A ground-state bootstrap for the cluster–Ising chain in a field

Each site n ∈ ℤ has a spin ½, with Pauli matrices Xₙ, Yₙ, Zₙ, and

H = Σₙ [−XₙZₙ₊₁Xₙ₊₂ − XₙXₙ₊₁ − 1.5 Zₙ].

Without a trial state, bound ⟨YₙYₙ₊₂⟩ and the energy per site, e, in every translation-invariant ground state.

Bounds are rounded outwards (lower ones down, upper ones up). Widths and percentages come from the printed bounds.

A ground state is stationary and no local operator A can lower its energy, so ⟨[H, A]⟩ = 0 and ⟨A†[H, A]⟩ ≥ 0. Here

[H, Xₙ] = 2i(−1.5Yₙ − Xₙ₋₁YₙXₙ₊₁),
[H, Yₙ] = 2i(1.5Xₙ − Xₙ₋₁Zₙ − ZₙXₙ₊₁ − Xₙ₋₂Zₙ₋₁Zₙ + Xₙ₋₁XₙXₙ₊₁ − ZₙZₙ₊₁Xₙ₊₂),
[H, Zₙ] = 2i(Xₙ₋₁Yₙ + YₙXₙ₊₁ + Xₙ₋₂Zₙ₋₁Yₙ + YₙZₙ₊₁Xₙ₊₂).

A semidefinite program over locally translation-invariant density matrices on four spins gives only ⟨YₙYₙ₊₂⟩ ≥ −1. Each line adds one equation, or the real part of one inequality, rescaled and with its strings translated to the origin. It was picked for its gain and brevity, from up to 12 violated ones tried at that step. Its value at the previous optimum and the program's new bound follow. Any last steps that gained almost nothing are left out.
- A = 2X₂ + 2iY₂ − X₁Z₂: ⟨31Z₁ + 30X₁X₂ + 6Y₁Y₂ − 24X₁X₃ + 38X₁Z₂X₃ − 8X₁Z₃X₄ + 4X₁Z₂Z₃X₄⟩ ≥ 32 (was 0.00), and now ⟨YₙYₙ₊₂⟩ ≥ −0.764.
- A = Y₁ + 2iZ₁X₂ − Z₁Y₂: ⟨20Z₁ + 25X₁X₂ + 3Y₁Y₂ − 8X₁X₃ − 8X₁X₂Z₃ + 18X₁Z₂X₃ − 8X₁Z₂X₄ − 8X₁Z₂X₃Z₄ − 2X₁Z₂Z₃X₄⟩ ≥ 20 (was 9.68), and now ⟨YₙYₙ₊₂⟩ ≥ −0.642.

Starting afresh from ⟨YₙYₙ₊₂⟩ ≤ 1:
- A = Y₁ + 2iZ₁X₂ − Z₁Y₂: ⟨20Z₁ + 25X₁X₂ + 3Y₁Y₂ − 8X₁X₃ − 8X₁X₂Z₃ + 18X₁Z₂X₃ − 8X₁Z₂X₄ − 8X₁Z₂X₃Z₄ − 2X₁Z₂Z₃X₄⟩ ≥ 20 (was −3.06), and now ⟨YₙYₙ₊₂⟩ ≤ 0.921.
- A = 2X₁ + 2iY₁ + iY₁Z₂: ⟨15Z₁ + 20X₁X₂ + 12Z₁Z₂ − 8X₁X₃ + 8X₁X₂Z₃ + 38X₁Z₂X₃ + 8X₁Z₂X₃Z₄⟩ ≥ 24 (was −6.68), and now ⟨YₙYₙ₊₂⟩ ≤ 0.652.
- A = 2X₁ + iY₁: ⟨15Z₁ + 4X₁X₂ − 8X₁X₃ + 14X₁Z₂X₃⟩ ≥ 12 (was 10.02), and now ⟨YₙYₙ₊₂⟩ ≤ 0.583.
- A = X₁Y₂: ⟨2Z₁ − 5X₁X₂ + 3Y₁Y₂ + 2X₁Z₂X₃ + 2X₁Z₂Z₃X₄⟩ = 0 (was 0.77), and now ⟨YₙYₙ₊₂⟩ ≤ 0.567.

Starting afresh from e ≤ 2.055:
- A = Z₁ − X₁X₂ − 2iY₁X₂: ⟨32Z₁ + 25X₁X₂ − 3Y₁Y₂ − 12Z₁Z₂ − 16X₁X₃ + 26X₁Z₂X₃ − 8X₁Z₂X₄ + 2X₁Z₂Z₃X₄⟩ ≥ 20 (was −66.63), and now e ≤ 0.046.
- A = X₁ + iY₁ + iY₁Z₂: ⟨3Z₁ + 8X₁X₂ + 6Z₁Z₂ + 4X₁X₂Z₃ + 14X₁Z₂X₃ + 4X₁Z₂X₃Z₄⟩ ≥ 6 (was −4.64), and now e ≤ −0.188.
- A = X₁X₂ + iX₁Y₂ − Y₁Y₂: ⟨15Z₁ + 4X₁X₂ − 6Z₁Z₂ − 2X₁X₃ + 6X₁Z₂X₃ − 2Z₁X₂X₃ − 2Z₁X₂Z₃X₄⟩ ≥ 6 (was 2.48), and now e ≤ −0.406.

The state may be averaged over complex conjugation and over the Pauli strings that commute with H, which settles many equations. With the remaining ones that fit the window (for single strings A within it), and the inequalities of all A on k adjacent spins, the bounds are as follows. Widths are those of e, relative to the estimate |e| ≈ 1.96222 from the trial state below.

spins | k | equations | ⟨YₙYₙ₊₂⟩ | e | width / |e| | time
3 | 1 | 0 | −1 to 1 | −2.062 to −0.587 | 75% | 0.06 s
4 | 2 | 2 | −0.542 to 0.261 | −2.055 to −1.428 | 32% | 0.1 s
5 | 3 | 14 | −0.263 to 0.037 | −1.994 to −1.656 | 17% | 0.5 s
6 | 3 | 68 | −0.237 to 0.014 | −1.989 to −1.677 | 16% | 7 s

A matrix-product state of bond dimension 16 has ⟨YₙYₙ₊₂⟩ = −0.0575 and proves e ≤ −1.96222. On six spins:

conditions | ⟨YₙYₙ₊₂⟩
equations only | −0.623 to 0.726
equations, k = 1 | −0.315 to 0.309
equations, k = 2 | −0.248 to 0.094
equations, k = 3 | −0.237 to 0.014
e ≤ −1.96222 only | −0.228 to −0.020
equations, k = 3, e ≤ −1.96222 | −0.167 to −0.036

On six spins positivity alone gives e ≥ −1.989, and commutators add nothing to these digits. Without a trial state, the best bounds are −0.237 ≤ ⟨YₙYₙ₊₂⟩ ≤ 0.014 and −1.989 ≤ e ≤ −1.677. They come from the first table's row for six spins. The programs' certificates are not printed.